Frustrated array of π junctions at offset charge 1/2 on the anisotropic triangular lattice: moment bootstrap

On the infinite anisotropic triangular lattice (parallel chains, joined by zigzag bonds), each site has a phase θ and an integer charge n = −i∂/∂θ. A site has 2 chain bonds and 4 zigzag bonds. With ν = n − 1/2 and θ_ij = θ_i − θ_j,
H = ½ Σ ν_i² + 0.1 Σ_chain cos θ_ij + 0.05 Σ_zigzag cos θ_ij.
Bound the ground-state energy per site, e.

Bounds and proved ranges are rounded outwards (lower ends down, upper ends up). Gaps come from the rounded bounds.

A first lower bound is an uncertainty relation. Let C + iS = −0.1 Σ_chain exp i(θ − θ_j) − 0.05 Σ_zigzag exp i(θ − θ_j) around a site, so that C² + S² ≤ 0.16. For A = ν − i(3/4)S, A†A ≥ 0 reads ν² ≥ ¾C − (9/16)S². A site's energy is at least ½ν² − ½C ≥ (9/32)C² − (1/8)C − 0.045, so e ≥ −53/900. Using instead ν² ≥ 1/4 and C ≤ 0.4 gives −0.075.

Trial states give the upper bounds 0.0974 from a mean-field product with ⟨n⟩ = 0.50 and |⟨exp iθ⟩| = 0.55; 0.0925 from a product of clusters of 4 sites.

The bootstrap works with the moments of a large periodic lattice's ground state, which stays a ground state when averaged over the space group, complex conjugation, the global phase and (θ, ν) → (−θ, −ν). Let 1 be a neighbour of site 0 across a chain bond and 2 be a neighbour across a zigzag bond, with a prime for another such neighbour, and average over the choices. Products are Weyl-ordered. Then
e = ½⟨ν²⟩ + 0.1⟨cos(θ₀ − θ₁)⟩ + 0.1⟨cos(θ₀ − θ₂)⟩.
Minimizing this under constraints that the ground state obeys gives a lower bound. For any operators O, the matrix ⟨O†O′⟩ is positive (positivity), and ⟨[H, O]⟩ = 0 (stationarity). As no O can lower the energy, the matrix G(O, O′) = ½⟨O†[H, O′] + O′†[H, O]⟩ is positive too (stability). For example,
⟨[H, ν₀ exp i(θ₀ − θ₁)]⟩ = 0.05 + 0.05⟨cos(θ₁ − θ₁′)⟩ + 0.1⟨cos(θ₁ − θ₂)⟩ − ⟨ν₀ν₁ cos(θ₀ − θ₁)⟩ + ⟨ν₀² cos(θ₀ − θ₁)⟩ − 0.05⟨cos(2θ₀ − 2θ₁)⟩ − 0.05⟨cos(2θ₀ − θ₁ − θ₁′)⟩ − 0.1⟨cos(2θ₀ − θ₁ − θ₂)⟩ = 0
⟨[H, ν₀ exp i(θ₀ − θ₂)]⟩ = 0.025 + 0.1⟨cos(θ₁ − θ₂)⟩ + 0.075⟨cos(θ₂ − θ₂′)⟩ − ⟨ν₀ν₂ cos(θ₀ − θ₂)⟩ + ⟨ν₀² cos(θ₀ − θ₂)⟩ − 0.025⟨cos(2θ₀ − 2θ₂)⟩ − 0.1⟨cos(2θ₀ − θ₁ − θ₂)⟩ − 0.075⟨cos(2θ₀ − θ₂ − θ₂′)⟩ = 0
G(ν, ν) = −0.1⟨cos(θ₀ − θ₁)⟩ − 0.1⟨cos(θ₀ − θ₂)⟩
G(exp(iθ), exp(iθ)) = 1/2
G(ν exp(iθ), ν exp(iθ)) = 1/8 + (3/2)⟨ν²⟩ − 0.1⟨cos(θ₀ − θ₁)⟩ − 0.1⟨cos(θ₀ − θ₂)⟩
G(exp(iθ), ν exp(iθ)) = 1/4 + ⟨ν²⟩

The first rung is positivity for the operators 1, ν₀, and ν_j and exp ±iθ_0j for the 6 neighbours j of site 0. Later rungs add stationarity and stability, which grow with the moments in use, and these groups of operators (not counting any that the first rung has):
phases (19 operators): exp iθ within two steps
two-step (54 operators): exp iθ_ik for two-step paths ijk that contain site 0
doubles (12 operators): exp 2iθ_ij on bonds at site 0
kicks (38 operators): exp iθ_i times 1, ν_i, ν_j or exp iθ_ij on the same bonds
currents (24 operators): ν_i exp ±iθ_ij there
integers: ⟨O†N(N − 1)O′⟩ is positive for phase factors O, as N = n₀ or n₀ + n_j is a whole number
Each dual certificate is checked in interval arithmetic. Its residual is controlled by a priori bounds from ⟨ν²⟩ ≤ 0.66, which holds because e is at most the energy of n = 0.

Each row keeps the earlier constraints. Where there was a choice, the first column shows the gap that each candidate would leave, and the best was taken. Gaps to 0.0925 are relative to the best trial state's gain over the state n = 0, which is 1/8 − 0.0925 = 0.0325.
gap if added | added | moments | largest matrix | e ≥ | gap | seconds (other candidates excluded)
– | first rung | 21 | 20 | −0.0234 | 357% | 0.02
phases 357%, two-step 330%, doubles 350%, kicks 314%, currents 314%, integers 143%, stationarity 357%, stability 357% | integers | 153 | 20 | 0.0461 | 143% | 0.03
phases 143%, two-step 118%, doubles 138%, kicks 75%, currents 83%, stationarity 143%, stability 143% | kicks | 181 | 38 | 0.0680 | 75% | 0.06
phases 60%, two-step 74%, doubles 75%, currents 70%, stationarity 72%, stability 74% | phases | 215 | 50 | 0.0729 | 60% | 0.1
two-step 59%, doubles 60%, currents 54%, stationarity 58%, stability 60% | currents | 221 | 50 | 0.0748 | 54% | 0.1
two-step 53%, doubles 54%, stationarity 54%, stability 54% | two-step | 978 | 98 | 0.0754 | 53% | 0.9
doubles 53%, stationarity 52%, stability 51% | stability | 1456 | 98 | 0.0758 | 51% | 5
doubles 51%, stationarity 50% | stationarity | 1456 | 98 | 0.0762 | 50% | 6
– | doubles | 1579 | 110 | 0.0763 | 50% | 7
The last rung has 99 stationarity equations. Its gap is 307% without integers, 56% without currents, 53% without two-step, 52% without stability, 51% without stationarity, 51% without kicks and still 50% without doubles or without phases.

Some optimal moments of the first and last rungs follow. They are uncertified, and quantities at an optimum use their unrounded values. Extremizing a moment on the last rung, with the energy held below the best trial state's, proves a range for it. A dash marks a first-rung moment that isn't in e, or a range that wasn't calculated.
moment | first rung | last rung | proved range
⟨ν²⟩ | 0.033 | 0.257 | 0.251 to 0.297
⟨cos(θ₀ − θ₁)⟩ | −0.24 | −0.39 | −0.49 to −0.04
⟨cos(θ₀ − θ₂)⟩ | −0.16 | −0.13 | −0.31 to 0.08
⟨ν₀ν₁⟩ | – | −0.090 | –
⟨cos(2θ₀ − 2θ₁)⟩ | – | −0.011 | –
At the last optimum, G(exp(iθ), ν exp(iθ))² ≤ G(exp(iθ), exp(iθ)) G(ν exp(iθ), ν exp(iθ)) reads 0.507² ≤ 0.500 × 0.562. In all, 0.0763 ≤ e ≤ 0.0925.

With integers, kicks, phases, currents and two-step added, at other Josephson couplings:
factor | e ≥ | trial state's e | ⟨ν²⟩
1/4 | 0.1132 | 0.1175 | 0.249 to 0.263
1/2 | 0.1010 | 0.1095 | 0.249 to 0.279
2 | 0.019 | 0.055 | 0.24 to 0.41
4 | −0.107 | −0.036 | 0.24 to 0.60